Uncertainty principles compared for a sextic potential in three dimensions

(a) A particle in three dimensions has H = −∇² + V with V = r⁶ + 9r⁴ − 9r² (ħ²/2m = 1). E₀ is its lowest energy. Find which inequalities for the kinetic energy T bound E₀, and how well.
(b) As in (a), with V = 4r⁶ + 9r⁴ − 9r².

Bounds are rounded outwards (lower ones down, upper ones up). Gaps and percentages come from the rounded numbers as printed.

(a) The ground state has no node, so work among radial states. Here ∇²ψ = ψ″ + 2ψ′/r, with weight r².

The radial field r^q has divergence (q + 2)r^(q − 1), so Cauchy–Schwarz gives 4T⟨r^(2q)⟩ ≥ (q + 2)²⟨r^(q − 1)⟩². The power means ⟨r^k⟩^(1/k) grow with k.

Hardy, q = −1. T ≥ (1/4)⟨1/r²⟩, so H ≥ U = r⁶ + 9r⁴ − 9r² + 1/(4r²), and
  r²(U + 5/3) = r⁸ + 9r⁶ − 9r⁴ + 5r²/3 + 1/4 = (r² − 1/2)²(r⁴ + 10r² + 2/3) + (1/12)(r² − 1)² ≥ 0
gives E₀ ≥ −5/3 > −1.667.

Coulomb, q = 0. With s = 1/⟨1/r⟩, T ≥ 1/s². But ⟨r²⟩ ≥ s² points the wrong way for −9r², so the minimum of s⁶ + 9s⁴ − 9s² + 1/s², about −0.2775, is not shown to be a bound.

Heisenberg, q = 1. With s = √⟨r²⟩, T ≥ 9/(4s²), while ⟨r⁶⟩ ≥ s⁶, ⟨r⁴⟩ ≥ s⁴ and ⟨r²⟩ = s². So ⟨H⟩ ≥ F = s⁶ + 9s⁴ − 9s² + 9/(4s²), and
  s²(F − 33/20) = s⁸ + 9s⁶ − 9s⁴ − 33s²/20 + 9/4 = (s² − 7/10)²(s⁴ + 52s²/5 + 251/100) + (64/25)(s² − 101/160)² ≥ 0
gives E₀ ≥ 33/20 = 1.65.

Upper bound. The mean energy of any trial state is at least E₀. The state ψ = e^(−ar²/2) has ⟨rⁿ⁺²⟩/⟨rⁿ⟩ = (n + 3)/(2a), and kinetic energy 3a/2. So ⟨H⟩ = 3a/2 + 105/(8a³) + 135/(4a²) − 27/(2a), which has a minimum near a = 2.99, and a = 3 gives E₀ ≤ 9/2 + 35/72 + 15/4 − 9/2 = 305/72 < 4.237.

A more flexible state does better. Take ψ = (1 + 2r²)φ with φ = e^(−9r²/4), so that ψ′/φ = −9r³ − r/2. Averaging over the normalized φ², ⟨rⁿ⁺²⟩/⟨rⁿ⟩ = (n + 3)/9, so ⟨r²⟩ = 1/3, ⟨r⁴⟩ = 5/27, ⟨r⁶⟩ = 35/243, ⟨r⁸⟩ = 35/243 and ⟨r¹⁰⟩ = 385/2187. Then
  norm = ⟨4r⁴ + 4r² + 1⟩ = 20/27 + 4/3 + 1 = 83/27
  kinetic = ⟨81r⁶ + 9r⁴ + r²/4⟩ = 35/3 + 5/3 + 1/12 = 161/12
  potential = ⟨4r¹⁰ + 40r⁸ + r⁶ − 27r⁴ − 9r²⟩ = 1540/2187 + 1400/243 + 35/243 − 5 − 3 = −3041/2187
and E₀ ≤ (161/12 − 3041/2187)/(83/27) < 3.913.

So 1.650 ≤ E₀ ≤ 3.913, a gap of 38% of the zero-point energy (6.01). Numerically (uncertified) E₀ ≈ 3.8700. On the same scale the lower bounds −1.667 and 1.650 miss it by 92% and 37%, and the upper bounds 4.237 and 3.913 by 6.1% and 0.72%.

(b) Hardy, q = −1. T ≥ (1/4)⟨1/r²⟩, so H ≥ U = 4r⁶ + 9r⁴ − 9r² + 1/(4r²), and
  r²(U + 4/3) = 4r⁸ + 9r⁶ − 9r⁴ + 4r²/3 + 1/4 = r²(r² − 9/20)²(4r² + 63/5) + (153/100)(r² − 2/5)² + 7r²/1200 + 13/2500 ≥ 0
gives E₀ ≥ −4/3 > −1.34.

Coulomb, q = 0. With s = 1/⟨1/r⟩, T ≥ 1/s². But ⟨r²⟩ ≥ s² points the wrong way for −9r², so the minimum of 4s⁶ + 9s⁴ − 9s² + 1/s², about 0.2390, is not shown to be a bound.

Heisenberg, q = 1. With s = √⟨r²⟩, T ≥ 9/(4s²), while ⟨r⁶⟩ ≥ s⁶, ⟨r⁴⟩ ≥ s⁴ and ⟨r²⟩ = s². So ⟨H⟩ ≥ F = 4s⁶ + 9s⁴ − 9s² + 9/(4s²), and
  s²(F − 12/5) = 4s⁸ + 9s⁶ − 9s⁴ − 12s²/5 + 9/4 = (s² − 3/5)²(4s⁴ + 69s²/5 + 1376/225) + (1/225)(s² − 33/10)² ≥ 0
gives E₀ ≥ 12/5 = 2.4.

Upper bound. The state ψ = e^(−ar²/2) has ⟨rⁿ⁺²⟩/⟨rⁿ⟩ = (n + 3)/(2a), and kinetic energy 3a/2. So ⟨H⟩ = 3a/2 + 105/(2a³) + 135/(4a²) − 27/(2a), which has a minimum near a = 3.51, and a = 4 gives E₀ ≤ 6 + 105/128 + 135/64 − 27/8 = 711/128 < 5.56.

A more flexible state does better. Take ψ = (1 + 2r²)φ with φ = e^(−5r²/2), so that ψ′/φ = −10r³ − r. Averaging over the normalized φ², ⟨rⁿ⁺²⟩/⟨rⁿ⟩ = (n + 3)/10, so ⟨r²⟩ = 3/10, ⟨r⁴⟩ = 3/20, ⟨r⁶⟩ = 21/200, ⟨r⁸⟩ = 189/2000 and ⟨r¹⁰⟩ = 2079/20000. Then
  norm = ⟨4r⁴ + 4r² + 1⟩ = 3/5 + 6/5 + 1 = 14/5
  kinetic = ⟨100r⁶ + 20r⁴ + r²⟩ = 21/2 + 3 + 3/10 = 69/5
  potential = ⟨16r¹⁰ + 52r⁸ + 4r⁶ − 27r⁴ − 9r²⟩ = 2079/1250 + 2457/500 + 21/50 − 81/20 − 27/10 = 309/1250
and E₀ ≤ (69/5 + 309/1250)/(14/5) = 17559/3500 < 5.02.

So 2.40 ≤ E₀ ≤ 5.02, a gap of 38% of the zero-point energy (6.84). Numerically (uncertified) E₀ ≈ 4.936. On the same scale the lower bounds −1.34 and 2.40 miss it by 92% and 37%, and the upper bounds 5.56 and 5.02 by 9.1% and 1.2%.